He₃⁵⁺ as an isosceles triangle with an apex of 120°: a two-sided bound from Temple's inequality, with the next level bounded by Sturmians

An electron moves around these fixed nuclei, with positions (x, y, z) in bohr:
  1: charge 2 at (−0.4, 0, 0)
  2: charge 2 at (0.2, 1.04, 0)
  3: charge 2 at (0.2, −1.04, 0)
E is the ground-state energy. In atomic units, without the constant repulsion between the nuclei, H = −∇²/2 + V, where V is the sum over the nuclei of −(charge)/(distance from the nucleus). Write Δ for ∇².
A variational calculation with many Gaussians gives E ≈ −5.569 (computed). It guides the search, but the proof does not rely on it. The task is to bound E from both sides, without a basis set. Proved bounds are rounded outwards at each step, and the window comes from the printed bounds.

Let E₁ be the next level among states that are even in y and z, as the lowest one is. On these states (H − E)(H − E₁) ≥ 0, as no level lies between. For a trial state with mean ⟨H⟩ < E₁ and variance σ² = ⟨H²⟩ − ⟨H⟩², that gives
  ⟨H⟩ − σ²/(E₁ − ⟨H⟩) ≤ E ≤ ⟨H⟩ (Temple's inequality).
E₁ may be replaced by a proved lower bound that is still above ⟨H⟩, but not by a variational estimate, which is too high. So first bound E₁ from below.

Let T = (k² − ∇²)/2. By the Birman–Schwinger principle, H has as many levels below −k²/2 as −kT⁻¹V has eigenvalues above k. For one nucleus of charge Z, that operator's eigenvalues are Z/n, and its eigenfunctions are the Sturmians of shell n, which are hydrogen-like orbitals that all have the exponent k. Keep the shells n ≤ N on each nucleus, and raise its other eigenvalues to Z/(N + 1). In the inner product ⟨f|T|g⟩, that gives
  −kT⁻¹V ≤ C + F,
where the number C is the sum of Z/(N + 1) over the nuclei, and F is the sum of Z(1/n − 1/(N + 1)) times the projection on each shell that is kept. F has finite rank, so its eigenvalues are those of a small matrix of the Sturmians' overlaps. These are polynomials times exponentials, such as (1 + kR) exp(−kR) for two 1s Sturmians a distance R apart. If C plus F's second largest eigenvalue on these states is at most k, then E₁ ≥ −k²/2. Each step tries one more shell on each group of nuclei, up to N = 3, and keeps the best if it gains enough. Here are the smallest such k, rounded up, as shells are added, where N is listed for the groups of nuclei {1} and {2, 3}:
  N | size of the matrix | C | k | F's two largest eigenvalues | −k²/2, rounded down
  1, 1 | 2 | 3.000 | 3.93 | 1.074, 0.929 | −7.73
  2, 1 | 4 | 2.667 | 3.67 | 1.367, 1.003 | −6.74
  1, 2 | 5 | 2.333 | 3.36 | 1.411, 1.022 | −5.65 (kept)
  2, 2 | 7 | 2.000 | 3.21 | 1.620, 1.210 | −5.16
  1, 3 | 11 | 2.000 | 3.18 | 1.635, 1.176 | −5.06 (kept)
  2, 3 | 13 | 1.667 | 3 | 1.913, 1.327 | −4.50 (kept)
  3, 3 | 17 | 1.500 | 2.92 | 2.099, 1.417 | −4.27 (kept)
At k = 2.92, the condition was verified in interval arithmetic, which proves E₁ ≥ −4.27.

Terms that are alike share a coefficient, and are written as sums:
  Σ is over all the nuclei
  Σ_A is over nucleus 1
  Σ_B is over nuclei 2 and 3
  Σ_K is over the pairs (1, 2) and (1, 3), 1.2 apart
  Σ_L is over the pair (2, 3), 2.1 apart
  Σ_T is over the triple (1, 2, 3)
Inside a sum, a, b and d are the electron's distances from the first, second and third nucleus. So |∇a| = 1 and Δa = 2/a, and c = ∇a·∇b is the cosine of the angle between the directions to the two nuclei. Also r² = x² + y² + z².

Now take ψ = P, with P a combination of Slater-like functions, so that Hψ = VP − ΔP/2. The variance is the mean square of Hψ/ψ − ⟨H⟩, the deviation of the local energy. The tables of regions show where that is large, but do not steer the search. Each round scans a fixed list of functions, with exponents and constants sized from the variational calculation, skipping any that are nearly combinations of those in use. Of the candidates that do not raise ⟨H⟩ too far, it keeps the one that gives the least σ². The others shown are sampled afterwards, favouring a low σ² or ⟨H⟩ but leaving out near-ties with the one kept. These rounds are only computed, and the last state is then treated rigorously.

Using the computed E, draw an exponent at random near 0.9√(−2E), and round it. Start with equal orbitals on all the nuclei, P = Σ(exp(−3.1a)).
Then ⟨H⟩ ≈ −5.05 and σ² ≈ 8.6. Temple's correction is about 8.6/0.78 ≈ 11.

Round 1. The variance comes from these regions:
  region | probability | share of σ² | mean deviation there
  within 0.3 of nucleus 1 | 9% | 23% | 2.2
  within 0.3 of nucleus 2 or 3 | 16% | 61% | 3
  in between | 70% | 15% | −1.0
  over 1 from every nucleus | 5% | 1% | −1.2
Some of the candidates have these Laplacians:
  f = Σ_L((a + b) exp(−1.55a − 1.55b)), Δf = Σ_L((2/a − 3.1(a + b)/a + 2/b − 3.1(a + b)/b − 6.2(1 + c) + 4.805(1 + c)(a + b)) exp(−1.55a − 1.55b)).
  f = Σ_K(exp(−1.55a − 1.55b)), Δf = Σ_K((−3.1/a − 3.1/b + 4.805(1 + c)) exp(−1.55a − 1.55b)).
  f = y² exp(−3.1√(0.5 + r²))/(0.5 + r²), Δf = (2/(0.5 + r²) − 21.7y²/((0.5 + r²)√(0.5 + r²)) − 14y²/(0.5 + r²)² + 9.61r²y²/(0.5 + r²)² + 15.5r²y²/((0.5 + r²)²√(0.5 + r²)) + 8r²y²/(0.5 + r²)³) exp(−3.1√(0.5 + r²)).
With the coefficients that minimize σ² for each of the 90 candidates, the results include:
  function | its coefficient | ⟨H⟩ | σ²
  Σ_L((a + b) exp(−1.55a − 1.55b)) | 8.0 | −5.340 | 0.651
  Σ_K(exp(−1.55a − 1.55b)) | 8.0 | −5.530 | 0.275
  y² exp(−3.1√(0.5 + r²))/(0.5 + r²) | 12 | −5.128 | 4.22
Keep Σ_K(exp(−1.55a − 1.55b)). Rounded, P = Σ(exp(−3.1a)) + 8 Σ_K(exp(−1.55a − 1.55b)).
Then ⟨H⟩ ≈ −5.53 and σ² ≈ 0.27. Temple's correction is about 0.27/1.3 ≈ 0.21.

Round 2. The variance comes from these regions:
  region | probability | share of σ² | mean deviation there
  within 0.3 of nucleus 1 | 8% | 10% | −0.4
  within 0.3 of nucleus 2 or 3 | 7% | 24% | 0.7
  in between | 78% | 62% | 0.02
  over 1 from every nucleus | 7% | 4% | −0.36
Some of the candidates have these Laplacians:
  f = Σ_K(exp(−1.55a − 3.1b)), Δf = Σ_K((−3.1/a − 6.2/b + 2.4025(5 + 4c)) exp(−1.55a − 3.1b)).
  f = Σ_K(exp(−3.1b)/(2 + a)), Δf = Σ_K((−6.2/(b(2 + a)) + 9.61/(2 + a) − 2/(a(2 + a)²) + 6.2c/(2 + a)² + 2/(2 + a)³) exp(−3.1b)).
  f = Σ_K(exp(−2.48a − 0.62b)), Δf = Σ_K((−4.96/a − 1.24/b + 0.3844(17 + 8c)) exp(−2.48a − 0.62b)).
  f = Σ_K(exp(−1.55a − 1.55b)/(a + b)), Δf = Σ_K((−3.1/(a(a + b)) − 3.1/(b(a + b)) + 4.805(1 + c)/(a + b) − 2/(a(a + b)²) − 2/(b(a + b)²) + 6.2(1 + c)/(a + b)² + 4(1 + c)/(a + b)³) exp(−1.55a − 1.55b)).
  f = Σ_A(exp(−6a)), Δf = Σ_A((36 − 12/a) exp(−6a)).
With the coefficients that minimize σ² for each of the 89 candidates, the results include:
  function | its coefficient | ⟨H⟩ | σ²
  Σ_K(exp(−1.55a − 3.1b)) | −3.2 | −5.557 | 0.0774
  Σ_K(exp(−3.1b)/(2 + a)) | −1.7 | −5.551 | 0.163
  Σ_K(exp(−2.48a − 0.62b)) | 1.6 | −5.548 | 0.175
  Σ_K(exp(−1.55a − 1.55b)/(a + b)) | −2.9 | −5.542 | 0.143
  Σ_A(exp(−6a)) | 0.11 | −5.532 | 0.265
Keep Σ_K(exp(−1.55a − 3.1b)). Rounded, P = Σ(exp(−3.1a)) + 6 Σ_K(exp(−1.55a − 1.55b)) − 3 Σ_K(exp(−1.55a − 3.1b)).
Then ⟨H⟩ ≈ −5.556 and σ² ≈ 0.079. Temple's correction is about 0.079/1.3 ≈ 0.061.

Round 3. The variance comes from these regions:
  region | probability | share of σ² | mean deviation there
  within 0.3 of nucleus 1 | 9% | 15% | −0.02
  within 0.3 of nucleus 2 or 3 | 6% | 9% | 0.10
  in between | 77% | 69% | 0.01
  over 1 from every nucleus | 8% | 7% | −0.19
Some of the candidates have these Laplacians:
  f = y² exp(−3.1√(1 + r²))/(1 + r²), Δf = (2/(1 + r²) − 21.7y²/((1 + r²)√(1 + r²)) − 14y²/(1 + r²)² + 9.61r²y²/(1 + r²)² + 15.5r²y²/((1 + r²)²√(1 + r²)) + 8r²y²/(1 + r²)³) exp(−3.1√(1 + r²)).
  f = Σ_L(b exp(−3.1a) + a exp(−3.1b)), Δf = Σ_L((2/b − 6.2b/a + 9.61b − 6.2c) exp(−3.1a) + (2/a − 6.2a/b + 9.61a − 6.2c) exp(−3.1b)).
  f = Σ_B(a² exp(−3.1a)), Δf = Σ_B((6 − 18.6a + 9.61a²) exp(−3.1a)).
  f = x² exp(−3.1√(1 + r²))/(1 + r²), Δf = (2/(1 + r²) − 21.7x²/((1 + r²)√(1 + r²)) − 14x²/(1 + r²)² + 9.61r²x²/(1 + r²)² + 15.5r²x²/((1 + r²)²√(1 + r²)) + 8r²x²/(1 + r²)³) exp(−3.1√(1 + r²)).
  f = Σ_K(exp(−3.1a)/(2 + b)), Δf = Σ_K((−6.2/(a(2 + b)) + 9.61/(2 + b) − 2/(b(2 + b)²) + 6.2c/(2 + b)² + 2/(2 + b)³) exp(−3.1a)).
With the coefficients that minimize σ² for each of the 88 candidates, the results include:
  function | its coefficient | ⟨H⟩ | σ²
  y² exp(−3.1√(1 + r²))/(1 + r²) | −11 | −5.5626 | 0.0530
  Σ_L(b exp(−3.1a) + a exp(−3.1b)) | no gain (meaning under about 1%)
  Σ_T((a + b + d) exp(−1.1a − 1.1b − 1.1d)) | 1.5 | −5.5594 | 0.0463
  Σ_B(a² exp(−3.1a)) | 0.15 | −5.5564 | 0.0753
  x² exp(−3.1√(1 + r²))/(1 + r²) | 7.1 | −5.5606 | 0.0571
  Σ_K(exp(−3.1a)/(2 + b)) | −0.16 | −5.5559 | 0.0754
  y² exp(−3.1√(0.5 + r²))/(0.5 + r²) | −3.3 | −5.5614 | 0.0538
Keep Σ_T((a + b + d) exp(−1.1a − 1.1b − 1.1d)). Rounded, P = Σ(exp(−3.1a)) + 4.5 Σ_K(exp(−1.55a − 1.55b)) − 2.6 Σ_K(exp(−1.55a − 3.1b)) + 1.5 Σ_T((a + b + d) exp(−1.1a − 1.1b − 1.1d)).
Then ⟨H⟩ ≈ −5.559 and σ² ≈ 0.046. Temple's correction is about 0.046/1.3 ≈ 0.035.

Round 4. The variance comes from these regions:
  region | probability | share of σ² | mean deviation there
  within 0.3 of nucleus 1 | 8% | 21% | −0.29
  within 0.3 of nucleus 2 or 3 | 6% | 22% | 0.03
  in between | 77% | 55% | 0.02
  over 1 from every nucleus | 9% | 2% | 0.06
Some of the candidates have these Laplacians:
  f = Σ_K((a − b)² exp(−1.55a − 1.55b)), Δf = Σ_K((4(a − b)/a − 3.1(a − b)²/a − 4(a − b)/b − 3.1(a − b)²/b + 4(1 − c) + 4.805(1 + c)(a − b)²) exp(−1.55a − 1.55b)).
  f = Σ_L(ab exp(−3a − 3b)), Δf = Σ_L((2a/b + 2b/a − 6a(2 + c) − 6b(2 + c) + 2c + 18ab(1 + c)) exp(−3a − 3b)).
  f = Σ_K((a − b) exp(−3.1a)), Δf = Σ_K((2/a − 6.2(a − b)/a − 2/b + 6.2(c − 1) + 9.61(a − b)) exp(−3.1a)).
  f = Σ_K(b exp(−3.1a)), Δf = Σ_K((2/b − 6.2b/a + 9.61b − 6.2c) exp(−3.1a)).
With the coefficients that minimize σ² for each of the 87 candidates, the results include:
  function | its coefficient | ⟨H⟩ | σ²
  Σ_K((a − b)² exp(−1.55a − 1.55b)) | 3.8 | −5.5654 | 0.0136
  Σ_K(exp(−2.48a − 0.62b)) | 0.90 | −5.5658 | 0.0263
  Σ_L(ab exp(−3a − 3b)) | no gain
  Σ_K(exp(−1.55a − 1.55b)/(a + b)) | no gain
  y² exp(−3.1√(0.5 + r²))/(0.5 + r²) | −2.2 | −5.5625 | 0.0361
  Σ_K((a − b) exp(−3.1a)) | −0.063 | −5.5610 | 0.0412
  Σ_K(b exp(−3.1a)) | 0.17 | −5.5644 | 0.0314
Keep Σ_K((a − b)² exp(−1.55a − 1.55b)). Rounded, P = Σ(exp(−3.1a)) + 10.6 Σ_K(exp(−1.55a − 1.55b)) − 3 Σ_K(exp(−1.55a − 3.1b)) + 6.4 Σ_T((a + b + d) exp(−1.1a − 1.1b − 1.1d)) + 3.8 Σ_K((a − b)² exp(−1.55a − 1.55b)).
Then ⟨H⟩ ≈ −5.565 and σ² ≈ 0.014. Temple's correction is about 0.014/1.3 ≈ 0.011.

Round 5. The variance comes from these regions:
  region | probability | share of σ² | mean deviation there
  within 0.3 of nucleus 1 | 9% | 29% | −0.06
  within 0.3 of nucleus 2 or 3 | 5% | 4% | 0.08
  in between | 77% | 52% | −0.01
  over 1 from every nucleus | 9% | 15% | 0.13
Some of the candidates have these Laplacians:
  f = Σ_K(exp(−0.62a − 2.48b)), Δf = Σ_K((−1.24/a − 4.96/b + 0.3844(17 + 8c)) exp(−0.62a − 2.48b)).
  f = Σ_B(a² exp(−6a)), Δf = Σ_B((6 − 36a + 36a²) exp(−6a)).
  f = Σ_L((a + b)² exp(−1.55a − 1.55b)), Δf = Σ_L((4(a + b)/a − 3.1(a + b)²/a + 4(a + b)/b − 3.1(a + b)²/b + 4(1 + c) − 12.4(1 + c)(a + b) + 4.805(1 + c)(a + b)²) exp(−1.55a − 1.55b)).
  f = Σ_K(exp(−3.1a − 1.55b)), Δf = Σ_K((−6.2/a − 3.1/b + 2.4025(5 + 4c)) exp(−3.1a − 1.55b)).
With the coefficients that minimize σ² for each of the 86 candidates, the results include:
  function | its coefficient | ⟨H⟩ | σ²
  Σ_K(exp(−0.62a − 2.48b)) | −0.49 | −5.5661 | 0.0129
  Σ_L((a + b) exp(−1.55a − 1.55b)) | −4.5 | −5.5678 | 0.00760
  Σ_B(a² exp(−6a)) | −0.79 | −5.5658 | 0.0133
  Σ_L((a + b)² exp(−1.55a − 1.55b)) | −0.84 | −5.5671 | 0.00910
  Σ_K(exp(−3.1a − 1.55b)) | −1.5 | −5.5655 | 0.0110
Keep Σ_L((a + b) exp(−1.55a − 1.55b)). Rounded, P = Σ(exp(−3.1a)) + 10.4 Σ_K(exp(−1.55a − 1.55b)) − 3 Σ_K(exp(−1.55a − 3.1b)) + 10.3 Σ_T((a + b + d) exp(−1.1a − 1.1b − 1.1d)) + 4.2 Σ_K((a − b)² exp(−1.55a − 1.55b)) − 4.5 Σ_L((a + b) exp(−1.55a − 1.55b)).
Then ⟨H⟩ ≈ −5.5677 and σ² ≈ 0.0078. Temple's correction is about 0.0078/1.3 ≈ 0.0060.

Round 6. The variance comes from these regions:
  region | probability | share of σ² | mean deviation there
  within 0.3 of nucleus 1 | 9% | 38% | −0.03
  within 0.3 of nucleus 2 or 3 | 5% | 5% | 0.04
  in between | 77% | 46% | −0.01
  over 1 from every nucleus | 9% | 11% | 0.07
Some of the candidates have these Laplacians:
  f = Σ_K(ab exp(−3a − 3b)), Δf = Σ_K((2a/b + 2b/a − 6a(2 + c) − 6b(2 + c) + 2c + 18ab(1 + c)) exp(−3a − 3b)).
  f = Σ_K((a + b) exp(−1.55a − 1.55b)), Δf = Σ_K((2/a − 3.1(a + b)/a + 2/b − 3.1(a + b)/b − 6.2(1 + c) + 4.805(1 + c)(a + b)) exp(−1.55a − 1.55b)).
  f = z² exp(−3.1√(1 + r²))/(1 + r²), Δf = (2/(1 + r²) − 21.7z²/((1 + r²)√(1 + r²)) − 14z²/(1 + r²)² + 9.61r²z²/(1 + r²)² + 15.5r²z²/((1 + r²)²√(1 + r²)) + 8r²z²/(1 + r²)³) exp(−3.1√(1 + r²)).
  f = Σ_L(ab exp(−1.55a − 1.55b)), Δf = Σ_L((2a/b + 2b/a − 3.1a(2 + c) − 3.1b(2 + c) + 2c + 4.805ab(1 + c)) exp(−1.55a − 1.55b)).
With the coefficients that minimize σ² for each of the 85 candidates, the results include:
  function | its coefficient | ⟨H⟩ | σ²
  Σ_K(exp(−3.1a)/(2 + b)) | no gain
  Σ_K(ab exp(−3a − 3b)) | 8.7 | −5.56797 | 0.00540
  Σ_K((a + b) exp(−1.55a − 1.55b)) | no gain
  z² exp(−3.1√(1 + r²))/(1 + r²) | −6.2 | −5.56805 | 0.00594
  Σ_K(exp(−3.1a − 1.55b)) | −1.0 | −5.56776 | 0.00653
  Σ_L(ab exp(−1.55a − 1.55b)) | −1.3 | −5.56777 | 0.00724
Keep Σ_K(ab exp(−3a − 3b)). Rounded, P = Σ(exp(−3.1a)) + 10 Σ_K(exp(−1.55a − 1.55b)) − 3 Σ_K(exp(−1.55a − 3.1b)) + 10 Σ_T((a + b + d) exp(−1.1a − 1.1b − 1.1d)) + 4.8 Σ_K((a − b)² exp(−1.55a − 1.55b)) − 4 Σ_L((a + b) exp(−1.55a − 1.55b)) + 9 Σ_K(ab exp(−3a − 3b)).
Then ⟨H⟩ ≈ −5.5680 and σ² ≈ 0.0054. Temple's correction is about 0.0054/1.3 ≈ 0.0042.

Round 7. The variance comes from these regions:
  region | probability | share of σ² | mean deviation there
  within 0.3 of nucleus 1 | 9% | 29% | −0.01
  within 0.3 of nucleus 2 or 3 | 5% | 14% | 0.07
  in between | 77% | 51% | −0.01
  over 1 from every nucleus | 9% | 6% | 0.03
Some of the candidates have these Laplacians:
  f = Σ_A(a² exp(−10a)), Δf = Σ_A((6 − 60a + 100a²) exp(−10a)).
  f = Σ_B(a³ exp(−3.1a)), Δf = Σ_B((12a − 24.8a² + 9.61a³) exp(−3.1a)).
  f = Σ_K(exp(−3.1b)/(0.5 + a)), Δf = Σ_K((−6.2/(b(0.5 + a)) + 9.61/(0.5 + a) − 2/(a(0.5 + a)²) + 6.2c/(0.5 + a)² + 2/(0.5 + a)³) exp(−3.1b)).
With the coefficients that minimize σ² for each of the 84 candidates, the results include:
  function | its coefficient | ⟨H⟩ | σ²
  Σ_K(exp(−3.1b)/(2 + a)) | −1.7 | −5.56822 | 0.00253
  x² exp(−3.1√(1 + r²))/(1 + r²) | 2.6 | −5.56808 | 0.00513
  Σ_A(a² exp(−10a)) | −1.2 | −5.56797 | 0.00532
  Σ_B(a³ exp(−3.1a)) | no gain
  Σ_K(exp(−3.1b)/(0.5 + a)) | −1.2 | −5.56825 | 0.00225
Keep Σ_K(exp(−3.1b)/(0.5 + a)). Rounded, P = Σ(exp(−3.1a)) + 3.6 Σ_K(exp(−1.55a − 1.55b)) + 1.2 Σ_K(exp(−1.55a − 3.1b)) + 5.17 Σ_T((a + b + d) exp(−1.1a − 1.1b − 1.1d)) + 1.9 Σ_K((a − b)² exp(−1.55a − 1.55b)) − 1.7 Σ_L((a + b) exp(−1.55a − 1.55b)) + 8.4 Σ_K(ab exp(−3a − 3b)) − 1.2 Σ_K(exp(−3.1b)/(0.5 + a)).
Then ⟨H⟩ ≈ −5.5682 and σ² ≈ 0.0023. Temple's correction is about 0.0023/1.3 ≈ 0.0018.
One more round still finds a gain, but only seven rounds were planned, so stop here.

For the last state kept, integration with interval arithmetic on boxes, with separate bounds at the nuclei and far away, gives −5.56839 ≤ ⟨H⟩ ≤ −5.56809 and σ² ≤ 0.00233. Temple's correction is at most 0.00233/1.29 ≤ 0.00181, which proves −5.57020 ≤ E ≤ −5.56809, a window of 0.0021.